Classical spins with Dzyaloshinskii–Moriya and compass terms on the square bilayer, with J₁, D₁, J₁′ and K₁′

The infinite square bilayer consists of the integer points (x, y, z) with z = 0 or 1, with metric R² = x² + y² + z². Each site has a classical unit vector S in three dimensions, and each pair of class 1 has the energy J₁ S·S′ + D₁ n·(S×S′) and each pair of class 1′ has the energy J₁′ S·S′ + K₁′(n·S)(n·S′). For the separation (x, y, z) from S to S′, n is the shortest integer vector along it.

class | R² | example | pairs per site
1 | 1 | (0,0,0) to (1,0,0), Δz = 0 | 2
1′ | 1 | (0,0,0) to (0,0,1), Δz = ±1 | 1/2

Bound the ground-state energy per site, E₀, for (J₁, D₁, J₁′, K₁′) = (−5, −5, −3, 3), (1, −1, 3, 3), (2, 1, 2, −2) and (−4, −1, 2, 3).

Decimal bounds are rounded outwards (lower ones down, upper ones up). Gaps come from the printed bounds.

The Luttinger–Tisza method relaxes |S| = 1 on every site to ⟨|S|²⟩ = 1 on average. The energy is then a quadratic form in Fourier modes, so E₀ ≥ min λ(k), where λ is the lowest eigenvalue of Λ = ½ Σ M e^(ik·r), summed over the separations r from one sublattice to another, with M the matrix of a bond S·MS′. Here k·r = ux + vy, and the sublattices are those of (0,0,0) and (0,0,1). The nonzero upper entries are
Λ(1x,1x) = Λ(1y,1y) = Λ(1z,1z) = Λ(2x,2x) = Λ(2y,2y) = Λ(2z,2z) = J₁(cos u + cos v)
Λ(1x,1z) = Λ(2x,2z) = −D₁ i sin v
Λ(1x,2x) = Λ(1y,2y) = (1/2)J₁′
Λ(1y,1z) = Λ(2y,2z) = D₁ i sin u
Λ(1z,2z) = (1/2)J₁′ + (1/2)K₁′

Symmetric points of the zone, with some exact eigenvalues, are:
k₁ = (0°, 0°): (4J₁ − J₁′ − K₁′)/2, (4J₁ − J₁′)/2 (×2), (4J₁ + J₁′)/2 (×2), (4J₁ + J₁′ + K₁′)/2
k₂ = (180°, 0°): (−J₁′ − K₁′)/2, −J₁′/2 (×2), J₁′/2 (×2), (J₁′ + K₁′)/2
k₃ = (180°, 180°): (−4J₁ − J₁′ − K₁′)/2, (−4J₁ − J₁′)/2 (×2), (J₁′ − 4J₁)/2 (×2), (J₁′ + K₁′ − 4J₁)/2

For (−5, −5, −3, 3), the largest singular value of M is √50 in class 1 and 3 in class 1′, so term by term E₀ ≥ −2·√50 − (1/2)·3 ≥ −15.65.
In floating point, λ = −23/2, −3/2, 17/2 at the symmetric points. The least found is −13.0661, at k = (34.8°, 34.8°). A grid of N steps along each reciprocal period misses at most B(2π/N)²/8, where B sums bounds on Λ's second derivatives in those phases. With B = 20, the grids N = 8, 64, 8192 (refined only where needed, in interval arithmetic) have the least λ = −12.8997, −13.0641, −13.0661, and so prove E₀ ≥ −14.5, −13.089, −13.0662, in 0.1 s. The eigenvector there is elliptical, with axis ratio 0.83 on the first sublattice.
Coplanar spins, optimized in the 20-site cell with periods (1,1,0), (5,−5,0) (directions not listed), have energies per site, coupling by coupling, of (−8.0684, −4.1450, −3/2, 0.6839) and E ≤ −13.0295. So −13.0662 ≤ E₀ ≤ −13.0295. Relative to the size of the upper bound, the gaps were 20% (terms) and 0.28% (Luttinger–Tisza).

For (1, −1, 3, 3), the largest singular value of M is √2 in class 1 and 6 in class 1′, so term by term E₀ ≥ −2·√2 − (1/2)·6 ≥ −5.83.
Here λ = −1, −3, −5 at the symmetric points. The least found is −5.0226, at k = (157.5°, 157.5°). With B = 4, the grids N = 8, 64, 8192 have the least λ = −5, −5.0226, −5.0226, and so prove E₀ ≥ −5.31, −5.0275, −5.0227, in 0.1 s. The eigenvector there is elliptical, with axis ratio 0.32 on the first sublattice.
Collinear spins with periods (1,1,0), (1,−1,0), pointing along [0,0,1] at (0,0,0), (1,0,1); [0,0,−1] at (1,0,0), (0,0,1), have energies (−2, 0, −3/2, −3/2) and E = −5. So −5.0227 ≤ E₀ ≤ −5. The gaps were 17% (terms) and 0.45% (Luttinger–Tisza).

For (2, 1, 2, −2), the largest singular value of M is √5 in class 1 and 2 in class 1′, so term by term E₀ ≥ −2·√5 − (1/2)·2 ≥ −5.48.
Here λ = 3, −1, −5 at the symmetric points. The least found is −5, at k₃. With B = 6, the grids N = 8, 64, 8192 each have the least λ = −5, and so prove E₀ ≥ −5.47, −5.0073, −5.0001, in 0.6 s.
Collinear spins with periods (1,1,0), (1,−1,0), pointing along [0,−1,0] at (0,0,0), (1,0,1); [0,1,0] at (1,0,0), (0,0,1), have energies (−4, 0, −1, 0) and E = −5. So −5.0001 ≤ E₀ ≤ −5. The gaps were 9.6% (terms) and 0.0020% (Luttinger–Tisza, all from the grid and rounding).

For (−4, −1, 2, 3), the largest singular value of M is √17 in class 1 and 5 in class 1′, so term by term E₀ ≥ −2·√17 − (1/2)·5 ≥ −10.75.
Here λ = −21/2, −5/2, 11/2 at the symmetric points. The least found is −21/2, at k₁. With B = 10, the grids N = 8, 64, 8192 each have the least λ = −21/2, and so prove E₀ ≥ −11.28, −10.513, −10.5001.
Collinear spins with periods (1,0,0), (0,1,0), pointing along [0,0,1] at (0,0,0); [0,0,−1] at (0,0,1), have energies (−8, 0, −1, −3/2) and E = −21/2. So −10.5001 ≤ E₀ ≤ −21/2. The gaps were 2.4% (terms) and 0.00095% (Luttinger–Tisza, all from the grid and rounding).